Young-diagram inequalities for an SU(3) strip with two sites, one triangle and two squares per cell

For each n ∈ ℤ, the sites aₙ and bₙ have three states (colours), P swaps two sites, and

H = Σₙ [P(aₙ, aₙ₊₁) + P(aₙ, bₙ₊₁) + P(bₙ, aₙ₊₂) + P(aₙ, aₙ₊₂)].

Bound the ground-state energy per cell, e, in exact rationals.

Bounds and percentage ranges are rounded outwards (lower ends down, upper ends up), but values after ≈ are rounded to the nearest. The gap and percentages come from the printed bounds.

Averaged over n, let x = ⟨P(aₙ, aₙ₊₁)⟩, y = ⟨P(aₙ, bₙ₊₁) + P(bₙ, aₙ₊₂)⟩/2 and z = ⟨P(aₙ, aₙ₊₂)⟩, so that e = x + 2y + z. A block here is two groups of sites, with one coupling inside each and one between them. The sum P(A) of all swaps in a group equals Σ(column − row) over the boxes of its Young diagram, which has at most three rows and is written by row lengths. The swaps across are P(A; B) = P(A ∪ B) − P(A) − P(B), and α⊗β → γ gives the diagrams of A, B and A ∪ B. A block's lowest level, averaged over its images under the lattice's symmetries, is a linear inequality on the means, and a linear program combines these.

Single bonds give x ≥ −1, y ≥ −1 and z ≥ −1, so e ≥ −1 − 2 − 1 = −4. Such blocks of three gain nothing in x, y and z alone.

Blocks of four sites:
- P(a₁, a₄; a₂, b₂) is least for [11]⊗[2] → [211], at −2 + 1 − 1 = −2, tied with [2]⊗[11] → [211] and [2]⊗[2] → [22], so x + 2y + z ≥ −2 (the last optimum had −4).
Then e = (x + 2y + z) ≥ −2. An optimal point is x = −1/4, y = −1/2, z = −3/4. Such blocks of five or six gain nothing in x, y and z alone.

Bring in the uncoupled p = ⟨P(aₙ, bₙ) + P(bₙ, aₙ₊₁)⟩/2 and q = ⟨P(aₙ, aₙ₊₃)⟩, which must cancel in the end:
- P(a₁, b₁, a₂, a₄, b₄; a₃) is least for [32]⊗[1] → [321], at 0 − 2 = −2, tied with [41]⊗[1] → [411], so 2x + 2y + z ≥ −2 (was −9/4).
- P(a₁, b₁, a₂, b₄, a₅; a₃) is least for [32]⊗[1] → [321], at 0 − 2 = −2, tied with [41]⊗[1] → [411], so x + 2y + 2z ≥ −2 (was −11/4).
- 3P(a₂, b₂, a₃; a₁, a₄) + P(a₂, b₂, a₃) + 3P(a₁, a₄) is least for [21]⊗[11] → [221], at 3(−2 − 0 + 1) + 0 + 3×(−1) = −6, tied with [21]⊗[2] → [221] and [3]⊗[11] → [311], so 7x + 6y + 6z + 2p + 3q ≥ −6.
- −2P(a₁, a₂; b₁) + P(a₁, a₂) is least for [11]⊗[1] → [21], at −2(0 + 1) + (−1) = −3, tied with [2]⊗[1] → [3], so x − 4p ≥ −3.
- 2P(a₁, a₄; b₂) − P(a₁, a₄) is least for [11]⊗[1] → [111], at 2(−3 + 1) − (−1) = −3, tied with [2]⊗[1] → [21], so 4y − q ≥ −3.
Then e = (1/9)(2x + 2y + z) + (2/9)(x + 2y + 2z) + (2/27)(7x + 6y + 6z + 2p + 3q) + (1/27)(x − 4p) + (2/9)(4y − q) ≥ −2/9 − 4/9 − 4/9 − 1/9 − 2/3 = −17/9 ≈ −1.8889. An optimal point is x = −1/9, y = −5/6, z = −1/9, p = 13/18, q = −1/3.

All two-group blocks of up to six among nine consecutive sites (ordered a₁, b₁, a₂, …), with 12 unknowns, stay at −17/9. The uncoupled p and q were picked with hindsight, by trying subsets of the means in this program's certificate.

From above, take products of antisymmetrized blocks. A swap is −1 inside one, and between blocks its mean is the chance of equal colours. Periods of 1, 2, 3 and 4 cells were searched.
- Single sites, repeated every three cells: give colour 1 to a₁, b₁, b₃, colour 2 to a₂, b₂ and colour 3 to a₃. Then x = 0, y = 0 and z = 0, so e ≤ 0.
- Pairs, repeated every three cells: antisymmetrize a₂a₃ in colours {1, 2}; give colour 1 to b₂ and colour 3 to a₁, b₁, b₃. Then x = (2×0 − 1)/3 = −1/3, y = 0 and z = (2×0 + 1/2)/3 = 1/6, so e ≤ −1/6 ≈ −0.1667.
- Up to three sites, repeated every four cells: antisymmetrize a₁a₂a₃ in a singlet and b₂a₄b₅ in a singlet; give colour 1 to b₃, b₄. Then x = (−2×1 + 2×1/3)/4 = −1/3, y = (6×1/3 − 2×1)/8 = 0 and z = (−1 + 3×1/3)/4 = 0, so e ≤ −1/3 ≈ −0.3333.

Numerically, weighted clusters of 9 sites certify e ≥ −1.531 (2 s), and a matrix-product state of bond dimension 32 certifies e ≤ −1.072 (3 s). The gap between the rational bounds −17/9 and −1/3 is 1.556, about 65% of the best upper bound's depth below the infinite-temperature energy of 4/3. By the numerical bounds, the rational lower bound's own error is 23 to 53% of that gap.

The matrix-product state has x = −0.206, y = −0.393, z = −0.080, p = 0.508 and q = 0.586 (uncertified).

With coupling J on the z bonds, e = x + 2y + Jz. Keep to coupled pairs. Other blocks then matter too:
- P(b₁, a₂, b₄; a₃) is least for [21]⊗[1] → [211], at −2 − 0 = −2, so x + 2y ≥ −2.

J | optimal x, y, z | e ≥
0 to 2 | 0, −1, 0 | −2
2 to 4 | 0, 0, −1 | −J